The 5gπ level of Li²⁺ beside an antiproton at R = 3 bohr

An electron in ℝ³ has H = −½Δ − 3/r_A + 1/r_B in atomic units, with A and B fixed 3 apart. In ξ = (r_A+r_B)/3 and η = (r_B−r_A)/3, 5gπ has axial angular momentum m = 1, no node in ξ and 3 nodes in η. We enclose the 5gπ eigenvalue E.

Bounds are rounded outwards (lower ones down, upper ones up). Gaps and percentages come from the printed numbers, unless stated otherwise.

At R = 0 the level is the 5g state of charge 2, at −2/25. At large R, 5gπ becomes A's n = 5 parabolic state with n₁ = 0, n₂ = 3, at −9/50. The united-atom series −2/25 + (34/144375)R² estimates −0.077881, without proof.

With E = −(2/9)p², 2r_Ar_B(H−E) splits into
X = −∂(ξ²−1)∂ + 1/(ξ²−1) + p²(ξ²−1) − 6ξ on ξ > 1 and Y = −∂(1−η²)∂ + 1/(1−η²) + p²(1−η²) − 12η on |η| < 1.
Let α be X's lowest eigenvalue, and β Y's fourth. Both grow with p, and they cancel at the p of 5gπ. So any p and λ with α ≥ λ ≥ −β prove E ≥ −(2/9)p², and the reverse inequalities prove the reverse.

For a lower bound take p = 0.597 and λ = −20.9, and put ν = 6/2p = 1000/199 and x = 1.194(ξ−1). Expand in Laguerre functions, f = √x e^(−x/2) Σ cₖLₖ⁽¹⁾(x), whose squared norms go as the binomials C(k+1,1). X is the diagonal 2.388(k+1) − ν(ν−1) − 6, plus D†D with D = x d/dx + x/2 − 801/199, minus 0.597/(x+2.388). D†D is a sum of squares that link neighbouring k. The last term is −1/4 plus more squares, since f²x/(x+2.388) is the minimum of (f−d)² + xd²/2.388 over a second series d with coefficients dₖ. Dropping the squares that reach k ≥ 3 can only lower X + 20.9. It leaves a diagonal tail ≥ 3.97 and this form, exact in the proof and rounded here:
−3.189c₀² − 1.602c₁² + 4.762c₂² + (3.525c₀ + 2c₁)² + 2(2.525c₁ + 3c₂)² + 0.25(c₀ − d₀)² + 0.5(c₁ − d₁)² + 0.75(c₂ − d₂)² + 0.2094(d₀ − d₁)² + 0.6281(d₁ − d₂)².
Gaussian elimination, here and below on the exact form, gives the pivots 0.459 (d₀), 9.35 (c₀), 1.24 (d₁), 10.2 (c₁), 1.06 (d₂), 0.820 (c₂). Each negative one counts an eigenvalue under λ, and with no negative pivot, α ≥ −20.9.

On series Σ (2l+1)uₗPₗ⁽¹⁾(η) of associated Legendre functions, Y − 20.9 has the form Σ C(l+1,2)[(2l+1)(l²+l−32.9)uₗ² + 12(l+2)(uₗ−uₗ₊₁)² + 0.356409(l+2)(l+3)(uₗ−uₗ₊₂)²/(2l+3)]. Dropping the squares that reach l ≥ 8 leaves a tail ≥ 39.1 and this symmetric 7×7 band matrix:
l | diagonal | to l+1 | to l+2 | pivot
1 | −55.84 | −36 | −0.8554 | −55.8
2 | −220.4 | −144 | −3.055 | −197
3 | −365.8 | −360 | −7.128 | −261
4 | −64.34 | −720 | −13.61 | 425
5 | 1532 | −1260 | −23.03 | 346
6 | 5774 | −2016 | – | 1013
7 | 11741 | – | – | 7380
With 3 negative pivots, β ≥ 20.9 and E ≥ −(2/9)(0.597)² ≥ −0.0793.

For an upper bound keep every square, but set the coefficients with k ≥ 3 or l ≥ 8 to zero, which can only raise α and β. At p = 0.58, λ = −21 and ν = 150/29, X + 21 gives
−4.511c₀² − 4.383c₁² + 0.3856c₂² + (3.672c₀ + 2c₁)² + 2(2.672c₁ + 3c₂)² + 3(1.672c₂)² + 0.25(c₀ − d₀)² + 0.5(c₁ − d₁)² + 0.75(c₂ − d₂)² + 0.2155(d₀ − d₁)² + 0.6466(d₁ − d₂)² + 1.293d₂²,
which is about −0.88 at (d₀, c₀, d₁, c₁, d₂, c₂) = (0, −2, 0, 2, 0, −1), so α < −21. Y − 21 gives Σ C(l+1,2)[(2l+1)(l²+l−33)uₗ² + 12(l+2)(uₗ−uₗ₊₁)² + 0.3364(l+2)(l+3)(uₗ−uₗ₊₂)²/(2l+3)]:
l | diagonal | to l+1 | to l+2 | pivot
1 | −56.19 | −36 | −0.8074 | −56.2
2 | −222.1 | −144 | −2.883 | −199
3 | −370.5 | −360 | −6.728 | −267
4 | −74.27 | −720 | −12.84 | 406
5 | 1513 | −1260 | −21.74 | 267
6 | 5780 | −2016 | – | −378
7 | 14772 | – | – | 26649
With 4 negative pivots, β < 21 and E < −0.0747.

Keeping N Laguerre and L Legendre terms, and tuning p, gives these bounds on E. The spreads are the distances between the two bounds on α, and on β, at the true p.
N | L | α spread | β spread | lower | upper | gap/(−E) | time
0 | 0 | – | – | −0.229 | none | – | 6 ms
2 | 5 | 5 | 2 | −0.0902 | −0.0600 | 39% | 8 ms
3 | 7 | 0.7 | 0.009 | −0.0787 | −0.0759 | 3.6% | 9 ms
4 | 7 | 0.01 | 0.009 | −0.078007 | −0.077937 | 0.090% | 8 ms
5 | 9 | 6×10⁻⁵ | 2×10⁻⁶ | −0.07796882 | −0.07796859 | 0.00029% | 9 ms
6 | 9 | 3×10⁻⁶ | 2×10⁻⁶ | −0.077968764 | −0.077968747 | 2.2×10⁻⁵% | 7 ms
8 | 11 | 3×10⁻⁸ | 9×10⁻¹¹ | −0.077968754546 | −0.077968754458 | 1.1×10⁻⁷% | 10 ms
The first row, with no squares, solves 4p + 3/p − 9/p² = −1.75. With long cuts but one whole group of squares omitted, the bound is −0.183 without 12(1−η) (135% too low), −0.0906 without D†D (16% too low), −0.07862 without the differences of the dₖ (0.84% too low) and −0.07861 without p²(1−η²) (0.82% too low). The estimate −0.077881 was 0.11% too high.

Uncertified, the eigenfunctions of X and Y for 5gπ have ⟨ξ⟩ = 7.706, ⟨ξ²⟩ = 65.82, ⟨η⟩ = −0.125 and ⟨η²⟩ = 0.477. So ⟨1/r_A⟩ = (2/3)(7.706 − 0.125)/(65.82 − 0.477) = 0.0773, ⟨1/r_B⟩ = (2/3)(7.706 + 0.125)/(65.82 − 0.477) = 0.0799. Their unrounded values give ⟨−½Δ⟩ = 0.0742 and, by the virial theorem, dE/dR = 0.0013.

Changing the number of η nodes from 3, cuts that reach a gap of 0.01% before rounding give:
level | ξ, η nodes | p | N | L | E
2pπ | 0, 0 | 1.9 | 3 | 7 | [−0.82308, −0.82306]
3dπ | 0, 1 | 1.0 | 3 | 7 | [−0.23852, −0.23850]
4fπ | 0, 2 | 0.73 | 4 | 7 | [−0.11969, −0.11967]
5gπ | 0, 3 | 0.59 | 5 | 8 | [−0.077970, −0.077968]
6hπ | 0, 4 | 0.50 | 6 | 8 | [−0.054866, −0.054860]